Beyond T2 with three-electron density matrices: 4-pyrone (C₅H₄O₂) with C1–O1 at 2.1 Å, (8e, 8o)

The model geometry is planar C2v, with these bond lengths in Å: C1–O1 1.22; C1–C2, C1–C5 1.46; C2–C3, C4–C5 1.34; C3–O2, C4–O2 1.34; C2–H1, C5–H4 1.08; C3–H2, C4–H3 1.08. Angles: C5–C1–C2 112°, C3–C2–C1 121°, H1–C2–C1 118°, H2–C3–C2 124°. From there C1–O1 is set to 2.1 Å, the pieces moving rigidly. H is the Coulomb Hamiltonian of 8 electrons in the 8 natural orbitals of a ¹A₁ CASSCF/6-31G solution, with 21 inner orbitals (11 a₁, 1 a₂, 2 b₁, 7 b₂) kept full. This finite model is defined by its integrals in double precision, and its lower bounds say nothing about the continuum.

Orbitals (C2v labels; main atomic weights):
1 (a₁): σ(C1–C2, C1–C5); C2/C5 2p 41%, C1 2s 41%
2 (b₂): σ(C1–C2, C1–C5); C1 2p 48%, C2/C5 2p 39%
3 (a₁): σ(C1–O1); O1 2p 53%, C1 2p 33%
4 (b₁): π(C1–O1); O1 2p 65%, C1 2p 28%
5 (b₁): π*(C1–O1); C1 2p 48%, O1 2p 34%
6 (a₁): σ*(C1–O1); O1 2p 46%, C1 2p 34%
7 (b₂): σ*(C1–C2, C1–C5); C1 2p 47%, C2/C5 2p 29%
8 (a₁): σ*(C1–C2, C1–C5); C2/C5 2p 30%, C1 2s 30%, C1 2p 19%

The determinant Φ with occupations |22220000⟩ lies at −340.8791 hartree. E is H's lowest singlet eigenvalue, in millihartree (mEh) from there, and −E will be called the correlation energy. How much of the gap that the two-electron conditions leave do the four three-electron conditions close, and which of them matter?

Energy bounds are rounded outwards (lower ones down, upper ones up). The gaps and percentages that follow come from the printed numbers, except the last sentence's shares, which are rounded to add up to 100%.

⟨H⟩ is linear in the one- and two-electron density matrices (the moments), so its minimum under conditions that every state obeys is a lower bound, here certified in interval arithmetic. The minimizing moments are called the optimum. With annihilators a, occupations n = a†a and their total N, ⟨B†B⟩ ≥ 0 for any linear combination B of monomials aa (D), a†a† (Q) or a†a (G). For aaa (T1) or a†aa (T2), the three-electron terms cancel in ⟨B†B + BB†⟩ ≥ 0. The moments are spin-invariant, and obey the sum rules ⟨X(N − 8)⟩ = ⟨XS_z⟩ = 0 for X = 1 or a†a.

Full CI (492 ¹A₁ functions) gives a state Ψ with the leading weights |22220000⟩ 0.674, |22202000⟩ 0.131, |22111100⟩ 0.076, |22020200⟩ 0.055, |22002200⟩ 0.032, |22102100⟩ 0.0057. Ψ proves E ≤ −256.8214 and is numerically exact, so a lower bound's gap to that is its own slack. With two-electron moments alone:
conditions | E ≥ | gap | gap over −E | seconds
DQG | −283.8 | 26.9786 | 11% | 0.1
DQG+T1 | −268.13 | 11.3086 | 4.4% | 0.4
DQG+T1+T2 | −261.28 | 4.4586 | 1.7% | 1.8

T1 and T2 each ask only that a sum of two squares be positive. With three-electron moments as further unknowns, each square can be held positive alone: ⟨B†B⟩ ≥ 0 for B of type aaa (D3) and a†a†a† (Q3), which add up to T1, and a†aa (E3) and a†a†a (F3), which add up to T2. The sum rules, now also with X = a†a†aa, tie the 56 electron triples to the 28 pairs. The unknowns grow from 352 to 4,488, and the new conditions are matrices of these sizes, by spatial symmetry.
operators | a₁ | a₂ | b₁ | b₂
D3, Q3, spin 1/2 | 52 | 32 | 42 | 42
D3, Q3, spin 3/2 | 12 | 16 | 14 | 14
E3, F3, spin 1/2 | 160 | 96 | 128 | 128
E3, F3, spin 3/2 | 64 | 48 | 56 | 56

Each line below adds some of them to DQG+T1+T2. An eigenvalue is the least value of a condition's mean square over B with coefficients of norm 1, and the last column has those below −10⁻⁵ of the conditions left out, at the optimum found. That optimum is uncertified. Its three-electron moments do not enter ⟨H⟩ and need not be unique, so one violated inequality can sometimes be mended at no cost, even where the whole condition cannot.
added | E ≥ | gap over −E | share of the DQG+T1+T2 gap closed | seconds | eigenvalues
D3 and Q3 | −261.26 | 1.7% | 0.4% | 49 | E3 −0.025, F3 −0.025
E3 | −257.642 | 0.32% | 82% | 57 | D3 −0.00002, Q3 −0.0034, F3 −0.0034
F3 | −257.387 | 0.22% | 87% | 56 | D3 −0.0025, Q3 −0.00014, E3 −0.0027
E3 and F3 | −257.027 | 0.080% | 95% | 61 | D3 −0.00001, Q3 −0.00013
all four | −256.9874 | 0.065% | 96% | 65 | –

With D3 and Q3, the optimum violates F3, for example on orbitals 3 [σ(C1–O1)], 4 [π(C1–O1)], 5 [π*(C1–O1)] and 6 [σ*(C1–O1)]. Take B₁ = a†₅↑a†₆↑a₄↓, B₂ = a†₃↑a†₅↑a₅↓ and B₃ = a†₅↑a†₆↑a₅↓.
rounded mean of | Ψ | optimum
B₁†B₁ = n₄↓(1−n₅↑)(1−n₆↑) = n₄↓ − n₄↓n₅↑ − n₄↓n₆↑ + n₄↓n₅↑n₆↑ | 0.6857 | 0.6840
B₂†B₂ = (1−n₃↑)(1−n₅↑)n₅↓ | 0.0218 | 0.0241
B₃†B₃ = (1−n₅↑)n₅↓(1−n₆↑) | 0.0015 | 0.0018
B₁†B₂ = −(1−n₅↑)a†₃↑a†₄↓a₆↑a₅↓ | 0.1186 | 0.1307
B₁†B₃ = (1−n₅↑)(1−n₆↑)a†₄↓a₅↓ | 0.0146 | 0.0078
B₂†B₃ = (1−n₅↑)n₅↓a†₆↑a₃↑ | 0.0023 | −0.0018
For B = B₁ − 4B₂ − 3B₃, the last column gives ⟨B†B⟩ = 0.6840 + 16×0.0241 + 9×0.0018 − 8×0.1307 − 6×0.0078 − 24×0.0018 = −0.0498, against 0.0668 in Ψ. T2 lets this pass, because the optimum's ⟨BB†⟩ is about 0.43, which makes up for it. Imposing this 3×3 block alone gains next to nothing.

With E3, the optimum violates Q3, for example on orbitals 1 [σ(C1–C2, C1–C5)], 3 [σ(C1–O1)], 4 [π(C1–O1)], 5 [π*(C1–O1)] and 6 [σ*(C1–O1)]. Take B₁ = a†₃↑a†₄↓a†₆↑, B₂ = a†₄↑a†₄↓a†₅↑ and B₃ = a†₁↑a†₁↓a†₄↑.
rounded mean of | Ψ | optimum
B₁†B₁ = (1−n₃↑)(1−n₄↓)(1−n₆↑) = 1 − n₃↑ − n₄↓ − n₆↑ + n₃↑n₄↓ + n₃↑n₆↑ + n₄↓n₆↑ − n₃↑n₄↓n₆↑ | 0.01812 | 0.01778
B₂†B₂ = (1−n₄↑)(1−n₄↓)(1−n₅↑) | 0.00218 | 0.00229
B₃†B₃ = (1−n₁↑)(1−n₁↓)(1−n₄↑) | 0.00064 | 0.00054
B₁†B₂ = (1−n₄↓)a†₄↑a†₅↑a₆↑a₃↑ | 0.00623 | 0.00624
B₁†B₃ = a₆↑a₄↓a₃↑a†₁↑a†₁↓a†₄↑ = −a†₁↑a†₁↓a†₄↑a₆↑a₄↓a₃↑ | −0.00025 | −0.00100
B₂†B₃ = (1−n₄↑)a†₁↑a†₁↓a₅↑a₄↓ | −0.00008 | 0.00044
For B = B₁ − 2B₂ + 2B₃, the last column gives ⟨B†B⟩ = 0.01778 + 4×0.00229 + 4×0.00054 − 4×0.00624 − 4×0.00100 − 8×0.00044 = −0.00338, against 0.00412 in Ψ. T1 lets this pass, because the optimum's ⟨BB†⟩ is about 3.1, which makes up for it. Imposing this 3×3 block alone gains next to nothing.

With F3, the optimum violates E3, for example on orbitals 6 [σ*(C1–O1)] and 7, 8 [σ*(C1–C2, C1–C5)]. Take B₁ = a†₇↓a₈↑a₆↑ and B₂ = a†₆↓a₈↑a₇↑.
rounded mean of | Ψ | optimum
B₁†B₁ = n₆↑(1−n₇↓)n₈↑ = n₆↑n₈↑ − n₆↑n₇↓n₈↑ | 0.00079 | 0.00082
B₂†B₂ = (1−n₆↓)n₇↑n₈↑ | 0.00017 | 0.00015
B₁†B₂ = −n₈↑a†₆↑a†₆↓a₇↓a₇↑ | −0.00001 | −0.00059
In the last column the cross term's size exceeds the Cauchy–Schwarz limit √(0.00082×0.00015) = 0.00035. For B = B₁ + 2B₂, ⟨B†B⟩ = 0.00082 + 4×0.00015 − 4×0.00059 = −0.00094, against 0.00143 in Ψ. T2 lets this pass, because the optimum's ⟨BB†⟩ is about 0.53, which makes up for it. Imposing this 2×2 block alone gains next to nothing.

The optima can be compared with Ψ. In this selection, n with no arrow counts both spins, and S is an orbital's spin.
rounded mean of | Ψ | all four | DQG+T1+T2 | DQG
n₁ | 1.985 | 1.985 | 1.984 | 1.975
n₂ | 1.980 | 1.980 | 1.979 | 1.973
n₃ | 1.730 | 1.730 | 1.719 | 1.734
n₄ | 1.570 | 1.570 | 1.589 | 1.631
n₅ | 0.427 | 0.427 | 0.408 | 0.357
n₆ | 0.275 | 0.275 | 0.287 | 0.283
n₇ | 0.018 | 0.018 | 0.018 | 0.024
n₈ | 0.016 | 0.016 | 0.017 | 0.023
a†₅↑a†₅↓a₄↓a₄↑ | −0.344 | −0.343 | −0.326 | −0.320
a†₆↑a†₆↓a₃↓a₃↑ | −0.263 | −0.263 | −0.267 | −0.269
a†₇↑a†₇↓a₂↓a₂↑ | −0.061 | −0.061 | −0.062 | −0.066
S₃·S₄ | −0.057 | −0.057 | −0.058 | −0.059
S₅·S₆ | −0.057 | −0.057 | −0.058 | −0.051

So −256.9874 ≤ E ≤ −256.8214. The three-electron conditions divide the gap by about 4.4586/0.1660 = 27, for 36 times the run time. What is left is the sum of the certificate's squares in Ψ. In the one found, before rounding, E3 holds 50%, F3 holds 42%, Q3 holds 7% and the others 1%.